Entropy of a four-colour vertex model on the square lattice

Each edge of the infinite square lattice has one of the colours a, b, c, d. Counting the distinct colours on its four edges, a vertex has Boltzmann weight 1 with two colours or four colours; and is otherwise forbidden. Bound κ = lim Z^(1/N), where Z sums these weights on a rectangle of N vertices, with the outgoing edges free. The entropy per vertex is ln κ.

Bounds are rounded outwards (lower ones down, upper ones up). Gaps and percentages come from the printed numbers.

Let λₙ and μₙ be the growth factors of Z per row on an open strip and on a cylinder, with rows of n vertices. Building Z column by column instead uses a matrix S that is symmetric, because the weights are mirror symmetric. Rayleigh's principle for S, with half of a strip as trial vector, gives κ^(n−m) ≥ λₙ/λₘ for even m < n, and tr Sⁿ gives κⁿ ≤ μₙ for even n (Calkin–Wilf).

Each growth factor is the top eigenvalue of a transfer matrix T, in which a row stands for the n edges that lead to the next. Rows equivalent under spatial symmetry or any permutation of the states form one class. Entry (i, j) sums the weights of all rows of class j that can follow one of class i. Rows that are forbidden, or that nothing can follow, are left out.

With no vertices a row is one free edge, so λ₀ = 4.
Strip of 1, on a alone: λ₁ = 27.
Strip of 2, on aa, ab: T = [51 138; 46 134], so λ₂ = (185 + √32281)/2 ≈ 182.33.
Cylinder of 2, joined both ways round, on aa, ab: T = [27 24; 8 38], so μ₂ = (65 + √889)/2 ≈ 47.408.
Strip of 3, on aaa, aab, aba, abc: T = [102 516 243 462; 86 488 228 458; 81 456 233 436; 77 458 218 444] maps (21, 20, 19, 19) to (25857, 24600, 23532, 23355), so 23355/19 ≤ λ₃ ≤ 23532/19. Numerically, λ₃ ≈ 1231.3.
Cylinder of 3, on aaa, aab, abc: T = [36 207 102; 23 179 112; 17 168 110] maps (52, 47, 44) to (16089, 14537, 13620), so 14537/47 ≤ μ₃ ≤ 13620/44. Numerically, μ₃ ≈ 309.39.
Cylinder of 4, on aaaa, aaab, aabb, aabc, abab, abac, abcd: T = [87 456 324 792 120 408 216; 38 475 194 820 101 378 184; 54 388 288 736 92 412 212; 33 410 184 812 94 356 176; 40 404 184 752 106 372 160; 34 378 206 712 93 380 182; 36 368 212 704 80 364 188] maps (57, 52, 52, 49, 48, 47, 46) to (119199, 108212, 107826, 101897, 99636, 97890, 96304), so 107826/52 ≤ μ₄ ≤ 96304/46. Numerically, μ₄ ≈ 2081.0.

Each eigenvalue lies between a Rayleigh quotient and the largest ratio (Tv)ᵢ/vᵢ of a positive vector (Collatz–Wielandt), and what follows uses those enclosures unrounded, or the exact values. The table takes the best m, and gives the least gap so far in ln κ over the entropy, Δ ≈ 1.91 per vertex. The time at n = 5 includes finding μ₅.
n | m | κ ≥ | κ ≤ | gap/Δ | time
1 | 0 | 6.7500 | – | – | <0.01 s
2 | 0 | 6.7515 | 6.8854 | 1.0% | <0.01 s
3 | 2 | 6.7531 | – | 1.0% | <0.01 s
4 | 2 | 6.75317 | 6.75411 | 0.0073% | <0.01 s
5 | 4 | 6.75318 | – | 0.0072% | 0.03 s
6 | 4 | 6.7531800 | 6.7531896 | 7.4×10⁻⁵% | 0.1 s
7 | 6 | 6.7531800 | – | 7.4×10⁻⁵% | 0.1 s
8 | 6 | 6.75318001 | 6.75318014 | 1.0×10⁻⁶% | 3 s
9 | 8 | 6.75318001 | – | 1.0×10⁻⁶% | 3 s

Altogether 6.75318001 ≤ κ ≤ 6.75318014, so 1.910013506 ≤ ln κ ≤ 1.910013526. Averaging each vertex weight independently, like Pauling, gives κ ≈ 16 × 108/256 = 6.7500, whose logarithm lies 0.025% of Δ below the lower bound.